Stretching zero-point energy of CCCS

Consider the 3 bonds of CCCS, leaving out all other motion: 1 is C–C (1.274 Å, a = 1.97 Å⁻¹); 2 is C–C (1.290 Å, a = 1.92 Å⁻¹); 3 is C–S (1.537 Å, a = 1.87 Å⁻¹). With Δrᵢ a bond's extension and aᵢ its Morse parameter, let xᵢ = aᵢΔrᵢ ∈ ℝ, pᵢ = −i∂/∂xᵢ and yᵢ = 1 − exp(−xᵢ). Wilson's kinetic matrix and B3LYP/def2-TZVPP force constants, rounded and without couplings under 0.4%, give symmetric matrices g and f. In cm⁻¹, H = p·gp + y·fy, with

p·gp = 10.9p₁² + 10.4p₂² + 6.76p₃² − 11p₁p₂ − 10p₂p₃,
y·fy = 74300y₁² + 72900y₂² + 62100y₃² + 5600y₁y₂ − 5800y₁y₃ + 10000y₂y₃.

Bound its lowest eigenvalue E. All claims are about this model, not about experiment.

Bounds, including any figure marked "at least", are rounded outwards (lower ones down, upper ones up); within lower bounds, ε and d·η/2 are rounded up, while the full N is shrunk slightly. The percentages below come from the printed numbers.

Uncoupled, each bond would be a Morse oscillator with energy √(gᵢᵢfᵢᵢ) − gᵢᵢ/4, in all 897.203 + 868.124 + 646.227 = 2411.554. Since |2gᵢⱼpᵢpⱼ| ≤ ε(gᵢᵢpᵢ² + gⱼⱼpⱼ²) for ε = |gᵢⱼ|/√(gᵢᵢgⱼⱼ), and likewise for f, paying for the cross terms leaves the shares (0.483, −0.114, 0.403) of the gᵢᵢ and (0.918, 0.886, 0.882) of the fᵢᵢ. With a share that is negative, this way of separating the bonds gives no useful bound.

Completing a square with any vector field F(x) gives p·gp ≥ div F − F·g⁻¹F. Take F = N(y − η) for a matrix N with diagonal d, so that div F = Σdᵢ(1 − yᵢ), and put η = f⁻¹d/2. What remains is a quadratic form, and

E ≥ tr N − d·η/2 whenever f − Nᵀg⁻¹N ⪰ 0.

For N = diag(527.7, 345.8, 302.2) that matrix has the pivots 30700, 28600, 29.6, and E ≥ 1175.7 − 1.67. The choice N = √(gf) makes the matrix vanish. Its trace is half the sum of the harmonic frequencies 737.7, 1563.7, 2153.8, which before their rounding is at least 2227.57. It has d = (857.66, 784.68, 585.24) and η = (0.00577, 0.00485, 0.00459), whose unrounded values give d·η/2 ≤ 5.72. A rounded version that passes the test exactly is N = [857.66, −236.61, −71.98; −229.57, 784.67, −189.12; −63.44, −252.36, 585.23], which gives 2221.84.

From above, take the product of exp(−bᵢ(1 − mᵢ)xᵢ + bᵢyᵢ), with b = (82.56, 83.72, 95.85) and means ⟨y⟩ = m = (0.00605, 0.00539, 0.00507). Its energy is 1202.56 (kinetic) + 1202.59 (variances) + 6.71 (m·fm). Ritz's method multiplies it by polynomials in y. Each distance below is to the best opposite bound, 2221.85 or 2222.31, relative to the anharmonic correction 5.72.

method | bound | distance | time
N diagonal | ≥ 1174.03 | 18300% | 20 ms
N on bonds that meet (7 entries) | ≥ 2124.5 | 1710% | 20 ms
N full (9 entries) | ≥ 2221.85 | 8.0% | 4 ms
degree 0 (1 function) | ≤ 2411.9 | 3320% | 20 ms
degree 2 (10 functions) | ≤ 2251.4 | 517% | 20 ms
degree 4 (35 functions) | ≤ 2227.7 | 102% | 20 ms
degree 6 (84 functions) | ≤ 2223.4 | 27% | 20 ms
degree 8 (165 functions) | ≤ 2222.54 | 12% | 30 ms
degree 12 (455 functions) | ≤ 2222.32 | 8.2% | 30 ms
degree 16 (969 functions) | ≤ 2222.31 | 8.0% | 50 ms

So 2221.85 ≤ E ≤ 2222.31 for CCCS, and the uncoupled value is too high by at least 180.

Forcing some entries of N to zero, and maximizing its trace again, shows what the 3 kinds of pair with the largest |NᵢⱼNⱼᵢ| are worth; the loss is the fall in the lower bound. Couplings are relative to the geometric mean of the diagonal, and the correlation of the y's is the Ritz state's.

pairs | bonds | in g | in f | correlation | loss
(1,2) | C–C, C–C | −0.517 | 0.038 | −0.320 | 420
(2,3) | C–C, C–S | −0.596 | 0.074 | −0.393 | 420
(1,3) | C–C, C–S | 0 | −0.043 | −0.030 | 97

Gaps and ratios use the printed bounds unless stated. Intermediate decimals and uncertified values are each rounded from full precision. The final lower bound is that of the full N, kept to eight decimals. The rounded N that is printed proves less.